Ising model on the honeycomb lattice, with J₁, J₂, J₃, J₄ and J₇

The infinite honeycomb lattice consists of the integer points (x, y) with x − y not divisible by 3, with metric R² = x² + xy + y². Each site has a spin σ = ±1, and H = Σ J σᵢσⱼ, counting each pair once, with couplings labelled by symmetry class.

class | R² | example | pairs per site
1 | 1 | (1,0) to (0,1) | 3/2
2 | 3 | (2,0) to (0,1) | 3
3 | 4 | (−1,0) to (1,0) | 3/2
4 | 7 | (−2,0) to (0,1) | 3
7 | 13 | (4,0) to (0,1) | 3

Bound the ground-state energy per site, E₀, for (J₁, J₂, J₃, J₄, J₇) = (−8, −2, 1, 1, 1), (12, 5, 3, −3, 1), (4, 1, 4, −3, 4) and (6, 3, 2, 1, −1).

With spatial averages C = ⟨σᵢσⱼ⟩, the energy per site is E = (3/2)J₁C₁ + 3J₂C₂ + (3/2)J₃C₃ + 3J₄C₄ + 3J₇C₇. An inequality that holds in every state of a small cluster can be averaged over all the cluster's symmetry images. That makes it a linear constraint on these moments in any configuration, periodic or not. Below, a, b, c, … are the values on a cluster's sites, in order, and brackets give the classes of their pairs. Each step adds a constraint that the last optimum violates, and minimizes E again. The steps were picked from a wider search, with the final certificate known.

For (−8, −2, 1, 1, 1), E = −12C₁ − 6C₂ + (3/2)C₃ + 3C₄ + 3C₇. Term by term, E ≥ −51/2 at the moments (C₁, C₂, C₃, C₄, C₇) = (1, 1, −1, −1, −1).
On the triangle a (0,−1), b (1,0), c (2,0) [bc in class 1; ab in 2; ac in 4], ⟨(a−b+c)²⟩ = 3 − 2C₁ − 2C₂ + 2C₄ ≥ 1, as the sum is odd, so L₁ = 1 − C₁ − C₂ + C₄ ≥ 0. It was −2 at the last optimum; now linear programming gives E ≥ −39/2 at (1, 1, −1, 1, −1).
On the right triangle a (−1,0), b (1,0), c (0,1) [bc in 1; ac in 2; ab in 3], (a+b−c)² ≥ 1 gives L₂ = 1 − C₁ − C₂ + C₃ ≥ 0. It was −2; now E ≥ −33/2 at (1, 1, 1, 1, −1).
On (−1,0), (2,1), (0,2) [bc in 2; ac in 4; ab in 7], (a+b−c)² ≥ 1 gives L₃ = 1 − C₂ − C₄ + C₇ ≥ 0. It was −2; now E ≥ −15 at (1, 0, 0, 0, −1).
On (1,0), (2,0), (0,1) [ab, ac in 1; bc in 2], (b+c−a)² ≥ 1 gives L₄ = 1 − 2C₁ + C₂ ≥ 0. It was −1; now E ≥ −123/10 at (3/5, 1/5, −1/5, −1/5, −1).
On (1,−1), (4,0), (0,1) [ac in 2; ab, bc in 7], (a+b+c)² ≥ 1 gives L₅ = 1 + C₂ + 2C₇ ≥ 0. It was −4/5; now E ≥ −12 at (2/3, 1/3, 0, 0, −2/3).
The certificate is E + 12 = (21/4)L₁ + (3/2)L₂ + (9/4)L₃ + (21/8)L₄ + (3/8)L₅, in which no term is negative. From above, a search of periodic cells suggests σ = −1 only where x − y ≡ 1, 2, 4, 5 mod 12 (8-site cell). Per cell 2 of 12, 8 of 24, 6 of 12, 12 of 24 and 20 of 24 pairs are antiparallel, which matches the optimum, so E₀ = −12.
Relative to the ordering energy (a uniformly random configuration’s energy minus this one’s), 12, the gap went 113%, 63%, 38%, 25%, 2.5%, 0, and dropping one constraint reopens it to 88% (L₁), 13% (L₂), 38% (L₃), 18% (L₄) or 2.5% (L₅). For general couplings the multipliers are (6J₄ + 2J₇ − J₁ − 4J₂ − 3J₃)/4 on L₁, 3J₃/2 on L₂, (2J₇ − J₁ − 4J₂ − 3J₃ − 6J₄)/4 on L₃, (4J₂ − 5J₁ − 3J₃ − 6J₄ − 2J₇)/8 on L₄ and (J₁ + 4J₂ + 3J₃ + 6J₄ + 10J₇)/8 on L₅. Varying J₄ alone, the proof holds for 1/2 ≤ J₄ ≤ 5/2. Below 1/2 the structure is beaten by σ = +1 everywhere, with moments (1, 1, 1, 1, 1).

For (12, 5, 3, −3, 1), E = 18C₁ + 15C₂ + (9/2)C₃ − 9C₄ + 3C₇. With L₁ to L₅, E ≥ −93/2 at (−1, −1, −1, 1, 0).
On the sites of L₄, (a+b+c)² ≥ 1 gives L₆ = 1 + 2C₁ + C₂ ≥ 0. It was −2; now E ≥ −57/2 at (0, −1, −1, 1, 0).
On (1,0), (3,1), (0,2) [ac in 2; ab, bc in 4], (a−b+c)² ≥ 1 gives L₇ = 1 + C₂ − 2C₄ ≥ 0. It was −2; now E ≥ −39/2 at (−1/2, 0, −1, 1/2, −1/2).
On the sites of L₂, (a+b+c)² ≥ 1 gives L₈ = 1 + C₁ + C₂ + C₃ ≥ 0. It was −1/2; now E ≥ −69/4 at (−1/2, 0, −1/2, 1/2, −1/2).
On a (1,0), b (2,0), c (0,1), d (2,1), e (0,2) [ab, ac, bd, ce in 1; ad, ae, bc, de in 2; be, cd in 3], ⟨(a+b+c+d+e)²⟩ = 5 + 8C₁ + 8C₂ + 4C₃ ≥ 1, so L₉ = 1 + 2C₁ + 2C₂ + C₃ ≥ 0. It was −1/2; now E ≥ −15 at (−1/2, 0, 0, 1/2, −1/2).
On a (3,−2), b (0,−1), c (−1,0), d (2,1), e (1,2) [bc, de in 1; ab, ad in 4; ac, ae, bd, ce in a further class 6, with R² = 12; be, cd in 7], ⟨(b+c+d+e−a)²⟩ = 5 + 4C₁ − 4C₄ + 4C₇ ≥ 1, so L₁₀ = 1 + C₁ − C₄ + C₇ ≥ 0. It was −1/2; now E ≥ −27/2 at (−1, 1, −1, 1, 1).
The certificate is E + 27/2 = 3L₆ + 3L₇ + (9/2)L₉ + 3L₁₀. Take σ = −1 only where 4x − y ≡ 1, 2, 4, 11 mod 12 (8-site cell). Per cell 8 of 12, 16 of 24, 4 of 12, 8 of 24 and 16 of 24 pairs are antiparallel, and the moments are (−1/3, −1/3, 1/3, 1/3, −1/3), so E₀ = −27/2.
Relative to the ordering energy, 27/2, the gap went 244%, 111%, 44%, 28%, 11%, 0, and dropping one constraint reopens it to 22% (L₆), 44% (L₇), 22% (L₉) or 11% (L₁₀). The simpler choice of σ = −1 only where x − y ≡ 1, 2, 5 mod 9 (6-site cell) has moments (−1/9, 1/9, −5/9, 1/3, −5/9), so the certificate's nonzero terms are L₆ = 8/9, L₇ = 4/9 and L₉ = 4/9, and it lies 3·(8/9) + 3·(4/9) + (9/2)·(4/9) = 6 above the lower bound.

For (4, 1, 4, −3, 4), E = 6C₁ + 3C₂ + 6C₃ − 9C₄ + 12C₇. With L₁ to L₁₀, E ≥ −33/2 at (0, 0, −1, 1/2, −1/2).
On (−1,0), (1,0), (2,1) [bc in 2; ab in 3; ac in 7], (a+b+c)² ≥ 1 gives L₁₁ = 1 + C₂ + C₃ + C₇ ≥ 0. It was −1/2; now E ≥ −72/5 at (−1/5, 1/5, −1, 3/5, −1/5).
On (−1,0), (1,0), (0,2) [bc in 2; ab in 3; ac in 4], (a+b−c)² ≥ 1 gives L₁₂ = 1 − C₂ + C₃ − C₄ ≥ 0. It was −4/5; now E ≥ −27/2 at (0, 0, −1/2, 1/2, −1/2).
On a (2,−2), b (−1,0), c (1,0), d (0,1), e (2,1) [cd in 1; ac, bd, ce in 2; bc, de in 3; ab, ad in 4; ae in a further class 5, with R² = 9; be in 7], ⟨(b+c+d+e−a)²⟩ = 5 + 2C₁ + 2C₂ + 4C₃ − 4C₄ + 2C₇ − 2C₅ ≥ 1, so 2 + C₁ + C₂ + 2C₃ − 2C₄ + C₇ − C₅ ≥ 0. On a (1,−1), b (4,0), c (0,1), d (3,1), e (0,2) [bd, ce in 1; ac in 2; ae, de in 4; cd in 5; ad, be in 6; ab, bc in 7], ⟨(a+b+c+d−e)²⟩ = 5 + 2C₂ − 4C₄ + 4C₇ + 2C₅ ≥ 1, so 2 + C₂ − 2C₄ + 2C₇ + C₅ ≥ 0. Adding these two cancels C₅ and leaves L₁₃ = 4 + C₁ + 2C₂ + 2C₃ − 4C₄ + 3C₇ ≥ 0. It was −1/2; now E ≥ −40/3 at (−1/9, 1/9, −5/9, 1/3, −5/9).
The certificate is E + 40/3 = L₃ + (17/3)L₁₀ + (13/3)L₁₁ + L₁₂ + (1/3)L₁₃. Take σ = −1 only where x − y ≡ 1, 2, 5 mod 9 (6-site cell). Per cell 5 of 9, 8 of 18, 7 of 9, 6 of 18 and 14 of 18 pairs are antiparallel, which matches the optimum, so E₀ = −40/3.
Relative to the ordering energy, 40/3, the gap went 24%, 8.0%, 1.3%, 0, and dropping one constraint reopens it to 8.9% (L₁₀), 3.8% (L₁₁), 5.0% (L₁₂) or 1.3% (L₁₃). Dropping just L₃ costs nothing. As C₃ = −5/9 − (1/3)L₃ + (1/9)L₁₀ + (5/9)L₁₁ + (2/3)L₁₂ − (1/9)L₁₃, any configuration within ε of E₀ has −5/9 − (1/3)ε ≤ C₃ ≤ −5/9 + (2/3)ε.

For (6, 3, 2, 1, −1), E = 9C₁ + 9C₂ + 3C₃ + 3C₄ − 3C₇. With L₁ to L₁₃, E ≥ −12 at (0, −1, 1, −1, 1).
On the sites of L₅, (a−b+c)² ≥ 1 gives L₁₄ = 1 + C₂ − 2C₇ ≥ 0. It was −2; now E ≥ −9 at (−1, 1, −1, −1, 1).
On a (−1,0), b (1,0), c (2,1), d (−2,2), e (0,2) [ad, bc, be, ce in 2; ab, de in 3; ae, bd in 4; ac, cd in 7], ⟨(a+b−c+d+e)²⟩ = 5 + 4C₃ + 4C₄ − 4C₇ ≥ 1, so L₁₅ = 1 + C₃ + C₄ − C₇ ≥ 0. It was −2, but (−1/3, −1/3, 1/3, −1, 1/3) still reaches −9.
On the sites of L₇, (a+b+c)² ≥ 1 gives L₁₆ = 1 + C₂ + 2C₄ ≥ 0. It was −4/3; now E ≥ −15/2 at (−1/2, 0, 0, −1/2, 1/2).
On a (1,0), b (2,0), c (−1,1), d (0,1), e (0,2) [ab, ad, cd, de in 1; ac, ae, bd, ce in 2; be in 3; bc in 4], ⟨(a+b+c+d+e)²⟩ = 5 + 8C₁ + 8C₂ + 2C₃ + 2C₄ ≥ 1, so L₁₇ = 2 + 4C₁ + 4C₂ + C₃ + C₄ ≥ 0. It was −1/2; now E ≥ −33/5 at (−3/5, 1/5, −1/5, −1/5, 3/5).
On a (2,−2), b (3,−2), c (0,−1), d (1,−1), e (3,−1), f (−1,0), g (1,0), k (2,0), l (−1,1), m (0,1), o (2,1), p (0,2), r (1,2), add these lines, whose means follow the arrows:
  2(dg + gk + gm) + ab + ad + be + cd + cf + ek + fl + ko + lm + mp + or + pr → 18C₁
  2(dk + dm + km) + ac + ae + ag + cg + cl + eg + eo + gl + go + gp + lp + op → 18C₂
  ak + cm + de + dl + kp + mo → 6C₃
  am + ck + do + dp + em + kl → 6C₄
  −(ar + bl + bp + cr + ef + fo) → −6C₇
Over 2¹³ states the least sum is −10, so L₁₈ = 5 + 9C₁ + 9C₂ + 3C₃ + 3C₄ − 3C₇ ≥ 0. It was −8/5; now E ≥ −5 at (−7/9, 5/9, −5/9, −5/9, −1/9).
The certificate is E + 5 = L₁₈. Take σ = −1 only where x − y ≡ 1, 4, 8, 11 mod 12 (8-site cell). Per cell 10 of 12, 8 of 24, 6 of 12, 12 of 24 and 4 of 24 pairs are antiparallel, and the moments are (−2/3, 1/3, 0, 0, 2/3), so E₀ = −5.
Relative to the ordering energy, 5, the gap went 140%, 80%, 80%, 50%, 32%, 0, and dropping one constraint reopens it to 32% (L₁₈). The simpler choice of σ = −1 only where x − y ≡ 2 mod 3 (2-site cell) has moments (−1, 1, −1, −1, −1), so the certificate's nonzero term is L₁₈ = 2, and it lies 2 above the lower bound.

The searches whose results were kept took 0.6 s.